Moment hierarchy for a Kitaev–Heisenberg-type model on the square-octagon lattice, K = (1, 1), J = 0.3

Spins 1/2 with Pauli matrices σ = (X, Y, Z) sit on the infinite square-octagon lattice (4.8²). Its 2D cell has four sites (A1 to A4), and A3(0,−1) is A3 shifted by (0,−1) cells. Each cell's six bonds form two symmetry classes:
class 1, K₁ = 1: x-bonds A1–A2, A3–A4; y-bonds A1–A4, A2–A3 (making squares)
class 2, K₂ = 1: z-bonds A1–A3(0,−1), A2–A4(1,0) (making dimers)
H = Σ K σᵞᵢσᵞⱼ + J Σ σᵢ·σⱼ counts each bond once, with J = 0.3. Here γ is the bond's own axis. Bound the ground-state energy per site, e.

Bounds and proved ranges are rounded outwards (lower ends down, upper ends up). Gaps and percentages come from the printed numbers.

Let k₁, k₂ be the means of ⟨σᵞσᵞ⟩ over each class and c₁, c₂ those of ⟨σ·σ⟩ over each class. Then e = k₁ + 0.5 k₂ + 0.3 c₁ + 0.15 c₂. A symmetry that permutes the bonds' axes permutes X, Y and Z with them, by a rotation that includes time reversal if the permutation is odd. One bond is diagonal in Bell states, with levels −1.9, −0.7, 1.3, 1.3. Term by term, e ≥ −(3/2) × 1.9 = −2.8500.

Any state bounds e from above. These repeat a unit along the given cell vectors, perhaps with commuting or disjoint gates on top, so that interval arithmetic can evaluate them on the infinite lattice.
optimized unit | repeated by | e ≤
eight unentangled spins | (1,1) (1,−1) | −0.95 + 10⁻⁶
eight spins with 12 commuting gates exp(−iθSᶻSᶻ), one a bond, in local axes | (1,1) (1,−1) | −1.3261
one 16-site and one 8-site cluster | (2,0) (1,−3) | −1.3790
one 16-site cluster joined by four 4-site gates | (2,−2) (1,1) | −1.4057

The matrix ⟨P†Q⟩ over any list of operators is positive semidefinite in every state. A ground state averaged over symmetries keeps its energy, so entries can be equated under translations and 8 point operations, and many vanish or coincide by spin symmetries and time reversal. Optimizing over the remaining entries, or moments, is a semidefinite program, whose dual certificate is verified in interval arithmetic. The list is centred on A1, with 1 included, and reach is the sum of an operator's sites' distances from the centre, in bonds. For example, with A1, A2, A4, A3(0,−1) as sites 0 to 3, the matrix's real part includes
P \ Q | X₀ | X₁ | X₂ | iZ₀Y₂ | iZ₀Y₃
X₀ | 1 | k₁ | ⟨X₀X₂⟩ | k₁ | ⟨Y₀Y₃⟩
X₁ | k₁ | 1 | ⟨X₁X₂⟩ | 0 | 0
X₂ | ⟨X₀X₂⟩ | ⟨X₁X₂⟩ | 1 | −⟨Z₀Z₂⟩ | 0
iZ₀Y₂ | k₁ | 0 | −⟨Z₀Z₂⟩ | 1 | ⟨Y₂Y₃⟩
iZ₀Y₃ | ⟨Y₀Y₃⟩ | 0 | 0 | ⟨Y₂Y₃⟩ | 1

rung | operators added (how many) | moments | e ≥ | relative gap to −1.4057 | uncertified k₁, k₂, c₁, c₂ | seconds
1 | X, Y, Z to reach 1 (12); H's own bond strings to reach 1 (9) | 10 | −1.6455 | 17% | −0.58, −0.58, −1.73, −1.73 | <0.1
2 | X, Y, Z to reach 4 (84); H's own bond strings to reach 5 (54) | 315 | −1.6455 | 17% | −0.58, −0.58, −1.73, −1.73 | 0.1
3 | other Pauli strings on bonds to reach 3 (54) | 407 | −1.5252 | 8.5% | −0.56, −0.53, −1.59, −1.50 | 0.2
4 | products of spins two steps apart to reach 2 (72) | 834 | −1.5102 | 7.4% | −0.56, −0.51, −1.59, −1.46 | 0.5
5 | three-spin products to reach 2 (81) | 1255 | −1.5057 | 7.1% | −0.55, −0.51, −1.59, −1.45 | 0.8
6 | X, Y, Z to reach 5 (123); H's own bond strings to reach 9 (153); other Pauli strings on bonds to reach 7 (198); products of spins two steps apart to reach 4 (180); three-spin products to reach 5 (351) | 6690 | −1.4713 | 4.7% | −0.55, −0.48, −1.60, −1.31 | 73
Three-spin products live on connected triples.

Starting from rung 5's −1.5057, each group of operators is either dropped or extended by one shell, and the extensions' gains were used to choose rung 6:
operators | e ≥ if dropped | next reach (how many) | moments | e ≥ if extended
X, Y, Z | −1.5265 | 5 (123) | 1716 | −1.5030
H's own bond strings | −1.5073 | 7 (99) | 1663 | −1.4995
other Pauli strings on bonds | −1.5228 | 5 (108) | 1644 | −1.4962
products of spins two steps apart | −1.5166 | 4 (180) | 2277 | −1.5017
three-spin products | −1.5102 | 3 (243) | 1581 | −1.4916
Dropping X, Y, Z costs most, 0.0208 or 21% of that rung's gap. Of the extensions that were run, that of three-spin products gains most, 0.0141 or 14% of that rung's gap.

Rung 6 raises the −2.8500 found by hand to −1.4713, with a separate certificate that isn't printed. So −1.4713 ≤ e ≤ −1.4057, which is 0.4557 to 0.5213 below the unentangled state's −0.95. Diagonalizing 16 sites with periods (2,0) (0,2) gives an uncertified −1.4587. Minimizing and maximizing a mean under rung 5 and e ≤ −1.4057 bounds it too.
symmetry-averaged mean | rung 6, uncertified | best trial state | proved range
k₁ | −0.554 | −0.515 | −0.687 to −0.324
k₂ | −0.479 | −0.493 | −0.832 to −0.137
c₁ | −1.603 | −1.689 | not run
c₂ | −1.311 | −0.916 | −2.316 to −0.286

At other values of J, rung 5 and a state with commuting gates, its repeating unit and angles chosen afresh for each row, give these bounds, beside the rung's uncertified means:
J | e ≥ | e ≤ | relative gap | k₁ | k₂ | c₁ | c₂
−0.3 | −1.0222 | −0.9021 | 13% | −0.55 | −0.51 | 0.51 | 0.46
−0.1 | −0.8827 | −0.7749 | 14% | −0.56 | −0.51 | 0.44 | 0.36
0.1 | −1.0470 | −0.9182 | 14% | −0.56 | −0.52 | −1.56 | −1.37
0.5 | −1.9710 | −1.7382 | 13% | −0.55 | −0.51 | −1.60 | −1.47
0.7 | −2.4384 | −2.1518 | 13% | −0.55 | −0.51 | −1.60 | −1.48
1.1 | −3.3753 | −2.9805 | 13% | −0.54 | −0.51 | −1.60 | −1.49